Temple and Lehmann bounds for a Coulomb-plus-square-root potential for bottomonium in the p wave

In the continuum in three dimensions, H = −0.2∇² + V(r), in GeV and GeV⁻¹, for two quarks of mass 5, with V(r) = −0.2/r + 0.7√r. Bound the lowest level E with ℓ = 1, using N-term polynomials in r times r² e^(−1.25r) or in r² times r² e^(−0.3r²) as reduced radial functions. Errors are relative to the kinetic energy.

Bounds are rounded outwards (lower ones down, upper ones up), and Temple's parameter ρ is rounded down. Errors and the gap come from the printed numbers.

Temple's bound, E ≥ ⟨H⟩ − σ²/(ρ − ⟨H⟩) with σ² = ⟨H²⟩ − ⟨H⟩², follows from (H − E)(H − ρ) ≥ 0. It needs a ρ above ⟨H⟩ and no higher than the rest of this sector's spectrum. Interval arithmetic shows V + 0.4/r² ≥ 1.7358 + 0.01803945/sinh²(0.29r) − 1.135062378 sech²(0.29r). That Pöschl–Teller potential, a constant plus 0.2[α²s(s − 1)/sinh²(αr) − α²b(b + 1) sech²(αr)] with α = 0.29, s = 1.65 and b = 7.73, adds 0.2[−α²(b − s − 2n)²] to that constant for n nodes. It therefore has its second level at 1.7358 + 0.2[−(0.29·4.08)²] ≈ 1.4558, so take ρ = 1.45. For reference, node counting gives 1.13865703 < E < 1.13865704, with a kinetic energy near 0.300. The tables give the N-term Ritz upper bound, that state's variance and Temple bound, and Lehmann's lower bound. Brackets give errors from the middle of the node count's interval.

For u = r² e^(−1.25r), Hu/u = 0.8/r − 0.3125 + 0.7√r. ⟨1/r⟩ = 5/8 = 0.625 and ⟨√r⟩ = 63√10 √π/256 ≈ 1.3793533, so ⟨H⟩ ≈ 1.1530473. The square is 0.64/r² − 0.5/r + 1.12/√r + 0.09765625 − 0.4375√r + 0.49r, so ⟨H²⟩ ≈ 0.3333333 − 0.3125000 + 0.8582643 + 0.0976563 − 0.6034671 + 0.9800000 ≈ 1.353287 and σ² ≈ 0.023769. Temple subtracts 0.023769/0.29695 ≈ 0.08004.
With u normalized and ru added, the matrices of 1, H and H² are S ≈ [[1, 2], [2, 4.8]], H ≈ [[1.15305, 2.2992], [2.2992, 5.82293]] and G ≈ [[1.35329, 2.63487], [2.63487, 7.17891]]. From the unrounded entries, Ritz's equation is λ² − 2.70093λ + 1.78472 ≈ 0. Lehmann's bound, the best Temple bound in the span, is the root below ρ of det(G − ρH − λ(H − ρS)), here λ² − 4.38322λ + 3.67852 ≈ 0.
N | Ritz | its σ² | its Temple bound | Lehmann
1 | 1.154 (5.1%) | 0.0238 | 1.073 (22%) | 1.073 (22%)
2 | 1.153 (4.8%) | 0.0215 | 1.080 (20%) | 1.1311 (2.5%)
3 | 1.14066 (0.67%) | 0.00185 | 1.1346 (1.4%) | 1.13775 (0.30%)
4 | 1.13883 (0.058%) | 0.000803 | 1.1362 (0.82%) | 1.13790 (0.25%)
6 | 1.138690 (0.011%) | 0.0000826 | 1.13842 (0.079%) | 1.138566 (0.030%)
8 | 1.1386582 (0.00039%) | 0.0000101 | 1.138625 (0.011%) | 1.138646 (0.0037%)
At N = 8 (60 ms), the Ritz state's innermost 1% of probability carries 82% of σ², and its outermost 1% carries 3%. The node count's ρ = 1.471 would take Lehmann's bound to 1.1386508 (0.0021%).

For u = r² e^(−0.3r²), Hu/u = −0.2/r + 0.6 + 0.7√r − 0.072r². ⟨1/r⟩ = 4√15/(15√π) ≈ 0.58269250, ⟨√r⟩ ≈ 1.3747037 and ⟨r²⟩ = 25/6 ≈ 4.1666667, so ⟨H⟩ ≈ 1.1457541. The square is 0.04/r² − 0.24/r − 0.28/√r + 0.36 + 0.84√r + 0.5188r − 0.0864r² − 0.1008r^(5/2) + 0.005184r⁴, so ⟨H²⟩ ≈ 0.0160000 − 0.1398462 − 0.2100346 + 0.3600000 + 1.1547511 + 1.0076696 − 0.3600000 − 0.6351131 + 0.1260000 ≈ 1.3194268 and σ² ≈ 0.006674. Temple subtracts 0.006674/0.3042 ≈ 0.02194.
Adding r²u gives S ≈ [[1, 4.16667], [4.16667, 24.3056]], H ≈ [[1.14575, 4.77205], [4.77205, 30.415]] and G ≈ [[1.31943, 5.49179], [5.49179, 38.9852]]. From the unrounded entries, Ritz's equation is λ² − 2.663449λ + 1.738904 ≈ 0. Lehmann's is λ² − 2.920663λ + 2.019331 ≈ 0.
N | Ritz | its σ² | its Temple bound | Lehmann
1 | 1.1458 (2.4%) | 0.00667 | 1.123 (5.2%) | 1.123 (5.2%)
2 | 1.1458 (2.4%) | 0.00667 | 1.123 (5.2%) | 1.123 (5.2%)
3 | 1.1399 (0.41%) | 0.00246 | 1.1319 (2.3%) | 1.1336 (1.7%)
4 | 1.13958 (0.31%) | 0.00207 | 1.1329 (1.9%) | 1.1337 (1.7%)
6 | 1.13894 (0.094%) | 0.00102 | 1.1356 (1.0%) | 1.1361 (0.85%)
8 | 1.13878 (0.041%) | 0.000620 | 1.1367 (0.65%) | 1.1370 (0.55%)
At N = 8 (70 ms), the Ritz state's innermost 1% of probability carries 67% of σ², and its outermost 1% carries 4%.

With ρ = 1.45, the tables give at best 1.138646 ≤ E ≤ 1.1386582, a gap of 0.0041%.